A wire network of eight cells at flux 1/6 per square

1 · · ·
2 3 · ·
4 5 6 7
8 8 · ·

Equal digits mark the unit squares of one cell, and thin wires follow the cells' outlines. With f = 1/6 flux quanta per square, bound the lowest eigenvalue λ of (−i d/ds − a)², where a is the vector potential along a wire and junctions are Kirchhoff. In a superconductor, λ sets the Little–Parks shift of Tc.

Bounds are rounded outwards (lower ones down, upper ones up). Percentages come from the printed bounds.

From the picture's lower left corner, the junctions are at A(0, 3), B(1, 3), C(0, 2), D(1, 2), E(2, 2), F(3, 2), G(0, 1), H(1, 1), I(2, 1), J(3, 1). A ring of length P whose flux is δ from an integer costs at least (2πδ/P)². Share out each wire's kinetic energy among rings:

cells enclosed | wires | P | flux | level | share | share×level ≥
1 | AB AB′ | 4 | 1/6 | π²/144 | 1/2 | 0.0342
7 | FJ FJ′ | 4 | 1/6 | π²/144 | 1/2 | 0.0342
8 | GH GI HI | 6 | 1/3 | π²/81 | 1/2 | 0.0609
2, 3 | AB AC BE CD DE | 6 | 1/3 | π²/81 | 1/2 | 0.0609
6, 7 | EF EI FJ′ IJ | 6 | 1/3 | π²/81 | 1/2 | 0.0609
1, 2, 4 | AB′ AC BD CG DH GH | 8 | 1/2 | π²/64 | 1/2 | 0.0771
3, 5, 6 | BD BE DH EF FJ HI IJ | 8 | 1/2 | π²/64 | 1/2 | 0.0771
4, 5, 8 | CD CG DE EI GI | 8 | 2/3 | π²/144 | 1/2 | 0.0342

No wire's shares may exceed 1 in all, and each wire collects share×level from every ring through it. The phase θ is for later.

wire | cells beside it | ℓ | θ = 2πf∫x dy | share used | cost per probability
AB | 1, 2 | 1 | 0 | 1 | 0.0342 + 0.0609 = 0.0951
AB′ | 1 | 3 | −π/3 | 1 | 0.0342 + 0.0771 = 0.1113
AC | 2 | 1 | 0 | 1 | 0.0609 + 0.0771 = 0.1380
BD | 2, 3 | 1 | −π/3 | 1 | 0.0771 + 0.0771 = 0.1542
BE | 3 | 2 | −2π/3 | 1 | 0.0609 + 0.0771 = 0.1380
CD | 2, 4 | 1 | 0 | 1 | 0.0609 + 0.0342 = 0.0951
CG | 4 | 1 | 0 | 1 | 0.0771 + 0.0342 = 0.1113
DE | 3, 5 | 1 | 0 | 1 | 0.0609 + 0.0342 = 0.0951
DH | 4, 5 | 1 | −π/3 | 1 | 0.0771 + 0.0771 = 0.1542
EF | 6 | 1 | 0 | 1 | 0.0609 + 0.0771 = 0.1380
EI | 5, 6 | 1 | −2π/3 | 1 | 0.0609 + 0.0342 = 0.0951
FJ | 6, 7 | 1 | −π | 1 | 0.0342 + 0.0771 = 0.1113
FJ′ | 7 | 3 | −4π/3 | 1 | 0.0342 + 0.0609 = 0.0951
GH | 4, 8 | 1 | 0 | 1 | 0.0609 + 0.0771 = 0.1380
GI | 8 | 4 | 2π/3 | 1 | 0.0609 + 0.0342 = 0.0951
HI | 5, 8 | 1 | 0 | 1 | 0.0609 + 0.0771 = 0.1380
IJ | 6 | 1 | 0 | 1 | 0.0609 + 0.0771 = 0.1380

The cheapest wire bounds the whole, so λ ≥ 0.0951, set by AB, CD, DE, EI, FJ′ and GI. From above, London's trial state has constant modulus. If its phase winds (0, 0, 0, 0, 0, 0, 0, 1) times around the cells, its loop currents 2πj obey Kirchhoff's equations, with lengths as resistances and winding − flux as the source:

4j₁ − j₂ = −1/6
−j₁ + 4j₂ − j₃ − j₄ = −1/6
−j₂ + 4j₃ − j₅ = −1/6
−j₂ + 4j₄ − j₅ − j₈ = −1/6
−j₃ − j₄ + 4j₅ − j₆ − j₈ = −1/6
−j₅ + 4j₆ − j₇ = −1/6
−j₆ + 4j₇ = −1/6
−j₄ − j₅ + 6j₈ = 1 − 1/3

Thus j ≈ (−0.0653, −0.0945, −0.0840, −0.0620, −0.0750, −0.0756, −0.0606, 0.0883), and Σj×(right side) ≈ 0.1450. Times 4π², over the total length 25, this gives λ ≤ 0.2290. The windings (0, 0, 0, 0, 0, 0, 0, 0) give the next-lowest value, 0.2536.

Solving on each wire gives an exact count. The levels below k² number Σ⌊kℓ/π⌋ plus the negative pivots of the Hermitian matrix with diagonal Σ cot kℓ and off-diagonals −Σexp(iθ)/sin kℓ.

Here every kℓ is below π, so only the pivots count.

k | pivots, A to J | count
0.4249 | 4.73, 3.59, 4.69, 5.45, 5.36, 3.63, 2.46, 2.33, 3.70, 0.00025 | 0
0.425 | 4.72, 3.59, 4.68, 5.45, 5.36, 3.63, 2.46, 2.33, 3.69, −0.0029 | 1

The count gives 0.180540 ≤ λ ≤ 0.180625. The rings reach 53% of that upper bound, and London's exceeds it by 27%.

The three methods at this and other fields:

flux f | rings' bound, best shares | λ | London's bound | windings
1/16 | 0.0221 | 0.0351 to 0.0352 | 0.0357 | (0, 0, 0, 0, 0, 0, 0, 0)
1/8 | 0.0676 | 0.129 to 0.130 | 0.143 | (0, 0, 0, 0, 0, 0, 0, 0)
1/6 | 0.0999 | 0.180540 to 0.180625 | 0.229 | (0, 0, 0, 0, 0, 0, 0, 1)
3/16 | 0.104 | 0.202 to 0.203 | 0.256 | (0, 0, 0, 0, 0, 0, 0, 1)
1/4 | 0.162 | 0.284 to 0.285 | 0.382 | (0, 0, 0, 0, 0, 0, 0, 1)
3/8 | 0.125 | 0.273 to 0.274 | 0.467 | (0, 1, 0, 0, 0, 1, 0, 1)
1/2 | 0.153 | 0.240 to 0.241 | 0.477 | (0, 1, 0, 0, 1, 0, 1, 1)